Ising network of six spins with a mode that reaches one spin

With Pauli matrices X, Y, Z, and no cut-off on the quanta, whose energy is the unit,
H = h + a†a + gV(a + a†), g = 0.8,
h = 0.5(X₁ + X₂ + X₃ + X₄ + X₅ + X₆) + 0.5(Z₁Z₂ + Z₁Z₅ + Z₂Z₃ + Z₂Z₆ + Z₃Z₄ + Z₃Z₆ + Z₄Z₅ + Z₄Z₆ + Z₅Z₆),
V = Z₃.
Enclose the lowest energy E.

Bounds are rounded outwards (lower ones down, upper ones up). Gaps come from the printed numbers.

h has the lowest level −3.8512. With |A|² = A†A, dropping |a + gV|² leaves h − 0.64V² ≥ −4.492, where
V² = 1.
The bound ignores the commutators
C = [h, V] = −iY₃,
D = [V, C] = −2X₃,
C†C = 1.

Eigenstates have ⟨[H, Va]⟩ = ⟨(C − V)a − gV²⟩ = 0. Adding cg times this and its adjoint turns the square into |a + g(1 − c)V − gcC|², and leaves h − g²[(1 + c²)V² − c(1 − c)D + c²C†C]. Its lowest level, a lower bound on E for any c, is at least −4.407 at c = 0.1, −4.384 at 0.15, −4.372 at 0.2, −4.373 at 0.25 and −4.386 at 0.3 (near the best of eleven values tried, 20 ms in all). For c = 0.2 the operator is
h − 0.6656V² + 0.1024D − 0.0256C†C = −0.6912 + 0.5(X₁ + X₂ + X₄ + X₅ + X₆) + 0.2952X₃ + 0.5(Z₁Z₂ + Z₁Z₅ + Z₂Z₃ + Z₂Z₆ + Z₃Z₄ + Z₃Z₆ + Z₄Z₅ + Z₄Z₆ + Z₅Z₆).

The adiabatic bound works with the coordinate q = (a + a†)/2 instead. The zero-point energy of an oscillator of frequency κ gives a†a ≥ (1 − κ²)q² − (1 − κ)/2, and what is left can be minimized at each q. The lowest level of h + 1.6qV is concave in q, so it lies above its chords, and its slope is at most 1.6 in size. At q = 0, ±0.2, …, ±1 it is at least −3.852, −3.977, −4.229, −4.517, −4.819, −5.127. With κ = 0.35 the worst piece is −3.587 − 1.54q + 0.8775q² − 0.325, at q ≈ 0.877, so E ≥ −4.588. A finer and wider grid gives −4.587 at κ = 0.35, and a coherent state at q = 0.75 gives E ≤ −4.179.

Ritz gives −4.160 with 1 quantum, −4.247 with 2 and −4.27763 with 4. From below, E ≥ x if every 64×64 pivot Fₙ = h + n − x − (n + 1)g²VFₙ₊₁⁻¹V is positive, where a completed square shows Fₙ ≥ n/2 for large n. With that and Ritz at 16 quanta, E is in [−4.2786105, −4.2786104] (0.1 s). Relative to the shift from h's level (≈ 0.427) the gaps are 50% (square), 22% (commutator) and 72% (adiabatic).

uncertified means | h | D
lowest level at c = 0 | −3.85 | 1.72
at c = 0.2 | −3.84 | 1.60
Ritz state, with ⟨a†a⟩ ≈ 0.40 | −3.70 | 1.01

As g varies, with the lower bounds on the left:
g | square | commutator (c) | adiabatic (κ) | E | coherent state
0.2 | −3.892 | −3.884 (0.25) | −3.909 (0.9) | [−3.875, −3.874] | −3.851
0.4 | −4.012 | −3.981 (0.25) | −4.062 (0.7) | [−3.946, −3.945] | −3.851
0.6 | −4.212 | −4.143 (0.25) | −4.290 (0.5) | [−4.076, −4.075] | −3.944
0.8 | −4.492 | −4.372 (0.2) | −4.587 (0.35) | [−4.279, −4.278] | −4.179
1.2 | −5.292 | −5.046 (0.2) | −5.400 (0.15) | [−4.969, −4.968] | −4.942
1.6 | −6.412 | −6.102 (0.1) | −6.523 (0.1) | [−6.052, −6.051] | −6.046